Ising ladder of six spins with a mode that reaches two spins

With Pauli matrices X, Y, Z, and no cut-off on the quanta, whose energy is the unit,
H = h + a†a + gV(a + a†), g = 0.4,
h = X₁ + X₂ + X₃ + X₄ + X₅ + X₆ − 0.25(Z₁Z₂ + Z₁Z₄ + Z₂Z₃ + Z₂Z₅ + Z₃Z₆ + Z₄Z₅ + Z₅Z₆),
V = Z₂ + Z₅.
Enclose the lowest energy E.

Bounds are rounded outwards (lower ones down, upper ones up). Gaps come from the printed numbers.

h has the lowest level −6.113. With |A|² = A†A, dropping |a + gV|² leaves h − 0.16V² ≥ −6.502, where
V² = 2 + 2Z₂Z₅.
The bound ignores the commutators
C = [h, V] = −2i(Y₂ + Y₅),
D = [V, C] = −4(X₂ + X₅),
C†C = 8 + 8Y₂Y₅.

Eigenstates have ⟨[H, Va]⟩ = ⟨(C − V)a − gV²⟩ = 0. Adding cg times this and its adjoint turns the square into |a + g(1 − c)V − gcC|², and leaves h − g²[(1 + c²)V² − c(1 − c)D + c²C†C]. Its lowest level, a lower bound on E for any c, is at least −6.380 at c = 0.15, −6.365 at 0.2, −6.362 at 0.25, −6.373 at 0.3 and −6.433 at 0.4 (near the best of eleven values tried, 20 ms in all). For c = 0.25 the operator is
h − 0.17V² + 0.03D − 0.01C†C = −0.42 + X₁ + X₃ + X₄ + X₆ + 0.88(X₂ + X₅) − 0.25(Z₁Z₂ + Z₁Z₄ + Z₂Z₃ + Z₃Z₆ + Z₄Z₅ + Z₅Z₆) − 0.08Y₂Y₅ − 0.59Z₂Z₅.

The adiabatic bound works with the coordinate q = (a + a†)/2 instead. The zero-point energy of an oscillator of frequency κ gives a†a ≥ (1 − κ²)q² − (1 − κ)/2, and what is left can be minimized at each q. The lowest level of h + 0.8qV is concave in q, so it lies above its chords, and its slope is at most 1.6 in size. At q = 0, ±0.2, …, ±1 it is at least −6.113, −6.148, −6.248, −6.401, −6.591, −6.81. With κ = 0.55 the worst piece is −5.831 − 0.95q + 0.6975q² − 0.225, at q ≈ 0.681, so E ≥ −6.380. A finer and wider grid gives −6.376 at κ = 0.55, and a coherent state at q = 0 gives E ≤ −6.112.

Ritz gives −6.246 with 1 quantum, −6.2700 with 2 and −6.274871 with 4. From below, E ≥ x if every 64×64 pivot Fₙ = h + n − x − (n + 1)g²VFₙ₊₁⁻¹V is positive, where a completed square shows Fₙ ≥ n/2 for large n. With that and Ritz at 16 quanta, E is in [−6.2749436, −6.2749435] (60 ms). Relative to the shift from h's level (≈ 0.162) the gaps are 140% (square), 54% (commutator) and 62% (adiabatic).

uncertified means | h | V² | D | C†C
lowest level at c = 0 | −6.09 | 2.58 | 7.52 | 5.88
at c = 0.25 | −6.08 | 2.60 | 7.47 | 5.87
Ritz state, with ⟨a†a⟩ ≈ 0.10 | −5.99 | 2.54 | 7.15 | 7.06

As g varies, with the lower bounds on the left:
g | square | commutator (c) | adiabatic (κ) | E | coherent state
0.1 | −6.136 | −6.127 (0.25) | −6.128 (0.97) | [−6.122, −6.121] | −6.112
0.2 | −6.206 | −6.171 (0.25) | −6.173 (0.88) | [−6.149, −6.148] | −6.112
0.3 | −6.326 | −6.247 (0.25) | −6.250 (0.75) | [−6.197, −6.196] | −6.112
0.4 | −6.502 | −6.362 (0.25) | −6.376 (0.55) | [−6.275, −6.274] | −6.112
0.6 | −7.053 | −6.762 (0.25) | −6.875 (0.2) | [−6.595, −6.594] | −6.432
0.8 | −7.919 | −7.521 (0.2) | −7.811 (0.1) | [−7.379, −7.378] | −7.337